Sums of squares for a spin-½ chain with XXZ, XZX, X and Z terms

Each site n ∈ ℤ has a spin ½, with Pauli matrices Xₙ, Yₙ, Zₙ, and

H = Σₙ [−XₙXₙ₊₁Zₙ₊₂ − 0.5 XₙZₙ₊₁Xₙ₊₂ + 0.25 Xₙ − Zₙ].

Bound the ground-state energy per site, e, by writing H as a constant plus squares.

Bounds are rounded outwards (lower ones down, upper ones up), but values after ≈ are rounded to the nearest. Gaps come from the printed numbers.

Term by term, e ≥ −2.75. Anticommuting terms do better: (−0.5X₁Z₂X₃ − X₂X₃Z₄ − Z₃)² = 2.25, which leaves 0.25X₁, so e ≥ −1.5 − 0.25 = −1.75.

A square A†A has a nonnegative mean, and a Pauli string's lies in [−1, 1]. Write ≃ for equality once summed over translates.
A = 2X₂ + 3X₁X₂ + 2iY₁X₂ has A†A = 17 + 12X₁ − 12Z₁.
B = 3Z₄ − 3iX₁Y₂ − 5X₂X₃ − 3iX₂Y₃ has B†B = 52 − 30Z₃ − 30X₁Z₂X₃ − 30X₂X₃Z₄ ≃ 52 − 30Z₁ − 30X₁X₂Z₃ − 30X₁Z₂X₃.
C = 3Z₄ − 5X₂X₃ − 3iY₂X₃ − 3iX₁Y₃ has C†C = 52 − 30Z₂ − 30X₁X₂Z₃ − 30X₂X₃Z₄ ≃ 52 − 30Z₁ − 60X₁X₂Z₃.
The summand of H is then ≃ (1/48) A†A + (1/60) B†B + (1/120) C†C − 397/240, so e ≥ −397/240 ≈ −1.6542.

A better choice:
D = 9 − 3Z₂ − 4Z₃ + 2X₁X₂ − 3X₂X₃ − 3X₁X₂Z₃ − 3X₁Z₂X₃ − 3X₂X₃Z₄ has D†D = 146 − 54Z₂ − 84Z₃ + 18Z₄ + 60X₁X₂ − 54X₂X₃ + 18Y₂Y₃ + 24Z₂Z₃ + 6X₁X₃ − 70X₁X₂Z₃ − 54X₁Z₂X₃ − 54X₂X₃Z₄ − 12X₁X₃Z₄ ≃ 146 − 120Z₁ + 6X₁X₂ + 18Y₁Y₂ + 24Z₁Z₂ + 6X₁X₃ − 124X₁X₂Z₃ − 54X₁Z₂X₃ − 12X₁X₃Z₄.
E = 7 + 9X₂ − 4Z₂ + 3X₁X₂ + 2Y₁Y₂ + Z₁Z₂ + X₂X₃ − 4X₁Z₂X₃ has E†E = 177 + 54X₁ − 8Z₁ + 126X₂ − 56Z₂ + 18X₃ + 38X₁X₂ + 22Y₁Y₂ + 2Z₁Z₂ + 14X₂X₃ + 38X₁X₃ − 56X₁Z₂X₃ − 16Z₁X₂X₃ ≃ 177 + 198X₁ − 64Z₁ + 52X₁X₂ + 22Y₁Y₂ + 2Z₁Z₂ + 38X₁X₃ − 56X₁Z₂X₃ − 16Z₁X₂X₃.
F = 5 − Z₂ − 4X₁X₂ − 3Y₁Y₂ − 3Z₁Z₂ + 2X₂X₃ + 2iX₃Y₄ − X₁Z₂X₃ − 4X₂X₃Z₄ has F†F = 85 + 6Z₁ − 10Z₂ − 16Z₄ − 58X₁X₂ − 54Y₁Y₂ − 54Z₁Z₂ + 20X₂X₃ − 14X₁X₃ − 16X₂X₄ − 10X₁Z₂X₃ + 6Z₁X₂X₃ − 40X₂X₃Z₄ + 32X₁X₃Z₄ ≃ 85 − 20Z₁ − 38X₁X₂ − 54Y₁Y₂ − 54Z₁Z₂ − 30X₁X₃ − 40X₁X₂Z₃ − 10X₁Z₂X₃ + 6Z₁X₂X₃ + 32X₁X₃Z₄.
The summand of H is then ≃ 0.0071 D†D + 0.00126 E†E + 0.0029 F†F − 1.50612 + 0.00052 X₁ − 0.00936 Z₁ + 0.00208 X₁X₂ + 0.00108 Y₁Y₂ − 0.01632 Z₁Z₂ − 0.00348 X₁X₃ − 0.0036 X₁X₂Z₃ − 0.01704 X₁Z₂X₃ + 0.00276 Z₁X₂X₃ − 0.0076 X₁X₃Z₄, so e ≥ −1.56996, after subtracting the sizes of the leftover strings.

Matrix-product states of bond dimension χ give e ≤ −1.463 (χ = 2) and −1.4741 (χ = 4 to 32). From its unrounded means, the best has ⟨D†D⟩ = 4.73, ⟨E†E⟩ = 6.5 and ⟨F†F⟩ = 4.96. With their weights these contribute 0.0336 + 0.0082 + 0.0144 = 0.0562 to its excess of about 0.0959 over −1.56996, and the leftover strings the rest. The best product state found has −1.4142, which puts the correlation energy at about 0.0599. Gaps to −1.4741 below are fractions of that.

A semidefinite program finds the best squares built from all strings, of limited length, in a window of sites, with leftover terms of H bounded by their size:

most factors | most sites spanned | window | strings | e ≥ | gap | time
1 | 1 | 4 | 13 | −2.531 | 18× | 0.02 s
1 | 1 | 12 | 37 | −2.531 | 18× | 0.03 s
2 | 2 | 4 | 40 | −1.508 | 57% | 0.04 s
2 | 2 | 10 | 112 | −1.489 | 25% | 0.4 s
2 | 3 | 6 | 100 | −1.4775 | 5.7% | 0.3 s
3 | 3 | 4 | 112 | −1.486 | 20% | 0.2 s
3 | 3 | 6 | 208 | −1.4769 | 4.7% | 2 s
2 | 3 | 10 | 184 | −1.4755 | 2.3% | 3 s

So −1.4755 ≤ e ≤ −1.4741. The lower bound comes from the row (2, 3, 10), by a separate certificate that is not printed. The row (2, 3, 6) falls from −1.4775 to −1.4794 when the squares may not use XₙYₙ₊₂ anywhere, −1.4788 without XₙYₙ₊₁, −1.4787 without Xₙ, −1.4787 without XₙZₙ₊₁, −1.4784 without Yₙ, −1.4782 without XₙXₙ₊₁, −1.4781 without YₙXₙ₊₁ and −1.4781 without ZₙXₙ₊₁. Other strings, which it uses no more than these, were not tested.

uncertified mean | best row's optimum | trial state
XₙXₙ₊₁Zₙ₊₂ | 0.420 | 0.416
XₙZₙ₊₁Xₙ₊₂ | 0.496 | 0.495
Xₙ | −0.717 | −0.720
Zₙ | 0.628 | 0.630
XₙXₙ₊₁ | 0.455 | 0.458
YₙYₙ₊₁ | 0.157 | 0.156
ZₙZₙ₊₁ | 0.355 | 0.355
XₙXₙ₊₂ | 0.493 | 0.496
ZₙXₙ₊₁Xₙ₊₂ | 0.412 | 0.412